Boundary terms in a cluster bound for the Hubbard model on the kagome lattice at n = 2/3

Spin-½ electrons move on an infinite two-dimensional lattice with sites A, B and C in each cell. Each cell's bonds, with the far end's cell offset in brackets, are A–B, A–C, B–C, B–A(1,0), C–A(0,1), B–C(1,−1). Each site has four bonds.

  H = −Σ_bonds t T_ij + Σ_sites U d_i,

with T_ij = Σ_σ (c†_iσ c_jσ + h.c.), n_i = n_i↑ + n_i↓ and d_i = n_i↑ n_i↓. Here t = 1 and U = 4. There are n = 2/3 electrons per site, or 2 per cell, and e is the ground-state energy per site.

Take the cluster A01 B01 C01 A02 C10 A11, with sites numbered 1 to 6 in that order. Sites are named by position, so B10 is site B of cell (1,0). Which equalities between the means of equivalent operators raise its lower bound on e most, once the weights of H's own terms are optimized?

Bounds are rounded outwards (lower ones down, upper ones up). Gaps and percentages come from the printed numbers.

Averaging a ground state over the lattice's symmetries keeps its energy and gives equivalent terms equal means. All sites are equivalent. So if a cluster operator h has the same total coefficient, for each type of term, as one cell of H − μ Σ n_i, then 3e − 2μ = ⟨h⟩, which is at least the lowest level λ of h over all sectors of particle number and Sᶻ. Each bound has its own best μ, and a cluster's means refer to a mixture of the lowest states of h with the right density. The cluster has the bonds 12 13 23 25 26 34 56. Equal weights give
  h = −(6/7)(T_12 + T_13 + T_23 + T_25 + T_26 + T_34 + T_56) + 2(d_1 + d_2 + d_3 + d_4 + d_5 + d_6) − μ[0.5(n_1 + n_2 + n_3 + n_4 + n_5 + n_6)],
and e ≥ −1.8425 at μ ≈ 0.00. The largest sector has 400 states. Some of the means that should agree are (uncertified)
  d_1 0.038, d_2 0.093, d_3 0.107, d_4 0.021, d_5 0.072, d_6 0.072;
  T_12 0.801, T_13 1.249, T_23 0.752, T_25 1.060, T_26 1.060, T_34 1.126, T_56 1.343;
  n_1 0.564, n_2 0.714, n_3 0.778, n_4 0.527, n_5 0.708, n_6 0.708.
The optimized weights, at μ = 0.16, round to
  h = −1.43 T_12 − 0.03 T_13 − 1.56 T_23 − 2.85(T_25 + T_26)/2 − 0.16 T_34 + 0.03 T_56 + 0.82 d_1 + 8.41 d_2 + 1.29 d_3 + 0.17 d_4 + 1.31(d_5 + d_6)/2 − 0.15 n_1 − 0.05 n_2 − 0.16 n_3 + 0.01 n_4 − 0.13(n_5 + n_6)/2.
With 0, 1, 2, … electrons the lowest levels are about 0.00, −3.01, −4.94, −5.050, −5.054, −5.056, −4.99, −4.69, −4.18, −3.59, −2.65, 1.69, 11.04. The proved minimum gives e ≥ [−5.0556 + 0.16 × 2]/3 ≥ −1.5786. A separate certificate, not shown, has less rounded coefficients, and its own minimum over all particle numbers gives −1.5763.

Upper bounds come from trial states. Uncorrelated sites, filled at random so as to minimize just the on-site terms, have energy 0. A Hartree–Fock state with no appreciable local spins and about equal densities on all sites gives e ≤ −1.2718. Separate strips holding 8/9 of the bonds, in matrix-product states of bond dimension 120, give e ≤ −1.2755. A gap is the distance from a lower bound to −1.2755, relative to the energy 1.2755 gained over the uncorrelated sites.

If operators F and G are equivalent in the lattice, a multiple of F − G may be added to h, and the best one forces ⟨F⟩ = ⟨G⟩. We write S_i for the spin at i, X_ij = Σ_σ (c†_iσ c_jσ + h.c.) n_i,−σ, Y_ij = Σ_σ (c†_iσ c_jσ + h.c.)(n_i,−σ − n_j,−σ)², S_ij = ½ c†_i σ c_j + h.c. (σ being the Pauli matrices) and R_kij = c†_k↑ c†_k↓ (c_i↓ c_j↑ + c_j↓ c_i↑) + h.c. For the five types of operator whose means disagree most, among simple ones on up to three orbitals, imposing just the most violated relation gives
  T_14 − T_16, with mean 0.238: e ≥ −1.5758;
  n_2 T_14 − n_6 T_35, with mean 0.220: e ≥ −1.5752;
  S_6·S_12 − S_1·S_34, with mean 0.219: e ≥ −1.5741;
  n_6 T_15 − n_1 T_24, with mean 0.210: e ≥ −1.5752;
  n_3 T_14 − n_2 T_35, with mean 0.200: e ≥ −1.5751.
Each step below makes such trials and keeps the best, reoptimizing all coefficients. An arrow is a translation, and ~ another symmetry.
step | F | G | their sites | ⟨F⟩, ⟨G⟩ before | both after | lower bound | its rise as a share of the starting gap
1 | S_6·S_12 | S_1·S_34 | A11 A01 B01 ~ A01 C01 A02 | −0.045, −0.264 | −0.066 | −1.5741 | 0.7%
2 | Y_15 | Y_24 | A01 C10 ~ B01 A02 | 0.123, 0.017 | 0.054 | −1.5697 | 1.5%
3 | X_62 | X_34 | A11 B01 ~ C01 A02 | 0.273, 0.193 | 0.260 | −1.5648 | 1.6%
4 | T_24 | T_36 | B01 A02 ~ C01 A11 | 0.095, 0.012 | 0.083 | −1.5638 | 0.3%
5 | X_64 | X_46 | A11 A02 ~ A02 A11 | −0.079, −0.187 | −0.135 | −1.5633 | 0.2%
6 | X_51 | X_24 | C10 A01 ~ B01 A02 | 0.080, 0.024 | 0.027 | −1.5619 | 0.5%
7 | Y_56 | Y_26 | C10 A11 ~ B01 A11 | 0.509, 0.436 | 0.443 | −1.5611 | 0.3%
8 | X_63 | X_42 | A11 C01 ~ A02 B01 | 0.083, 0.028 | 0.037 | −1.5603 | 0.3%
9 | X_61 | X_14 | A11 A01 ~ A01 A02 | 0.144, 0.078 | 0.091 | −1.5596 | 0.2%
10 | T_14 | T_35 | A01 A02 ~ C01 C10 | 0.420, 0.288 | 0.305 | −1.5589 | 0.2%
11 | X_53 | X_14 | C10 C01 ~ A01 A02 | 0.165, 0.074 | 0.112 | −1.5582 | 0.2%
12 | X_35 | X_41 | C01 C10 ~ A02 A01 | 0.113, 0.026 | 0.102 | −1.5580 | 0.1%
13 | S_5·S_16 | S_2·S_14 | C10 A01 A11 ~ B01 A01 A02 | 0.032, −0.010 | −0.009 | −1.5574 | 0.2%
14 | R_123 | R_213 | A01 B01 C01 ~ B01 A01 C01 | 0.198, 0.165 | 0.178 | −1.5561 | 0.4%
15 | X_43 | X_32 | A02 C01 ~ C01 B01 | 0.281, 0.248 | 0.248 | −1.5557 | 0.1%

At step 3 the largest mismatch, 0.093 between Y_56 and Y_34, would have gained 0.0012, against 0.0049 for the one kept.

Optimizing the weights of H's terms imposes 16 relations and gives −1.5763. Whole families, with P_ij = c†_i↑ c†_i↓ c_j↓ c_j↑ + h.c., add to that:
family | more relations | lower bound | share of that gap closed
+ X_ij | 24 | −1.5578 | 6.2%
+ R_kij | 35 | −1.5603 | 5.3%
+ S_k·S_ij | 35 | −1.5637 | 4.2%
+ d_k T_ij | 35 | −1.5657 | 3.5%
+ n_k S_i·S_j | 35 | −1.5669 | 3.1%
+ Y_ij | 10 | −1.5675 | 2.9%
+ P_ij | 10 | −1.5679 | 2.8%
+ n_i d_j | 24 | −1.5681 | 2.7%
+ n_k T_ij | 35 | −1.5686 | 2.6%
+ d_k S_i·S_j | 35 | −1.5694 | 2.3%
+ S_i·S_j | 10 | −1.5721 | 1.4%
+ n_i n_j | 10 | −1.5730 | 1.1%
+ d_i d_j | 10 | −1.5735 | 0.9%
+ n_k n_i n_j | 10 | −1.5742 | 0.7%
+ T_ij | 4 | −1.5753 | 0.3%
+ the families on up to two orbitals together | 102 | −1.5514 | 8.3%
The first eight families' largest mismatches at the optimized weights are X_41 0.176 against X_14 0.018; R_413 0.161 against R_134 0.045; S_6·S_12 −0.045 against S_1·S_34 −0.264; d_2 T_14 0.023 against d_6 T_35 −0.012; n_4 S_1·S_6 0.003 against n_6 S_1·S_4 −0.074; Y_56 0.509 against Y_34 0.343; P_56 0.068 against P_34 0.033; n_5 d_3 0.031 against n_1 d_4 0.018.
The last row took 17 s from a warm start, and the 15 chosen relations reach 83% of its gain over their starting point.

The gap 0.2759 of the best bound splits among the terms of H by the difference of their uncertified means:
term | coefficient per site | mean in the bound | in the best trial state | part of the gap
d_i | 4 | 0.0603 | 0.0556 | −0.019
T_ij | −2 | 0.8963 | 0.7489 | 0.295

Result: −1.5514 ≤ e ≤ −1.2755, a gap of 22%. The lower bound comes from adding the families on up to two orbitals together, by a separate certificate that is not shown.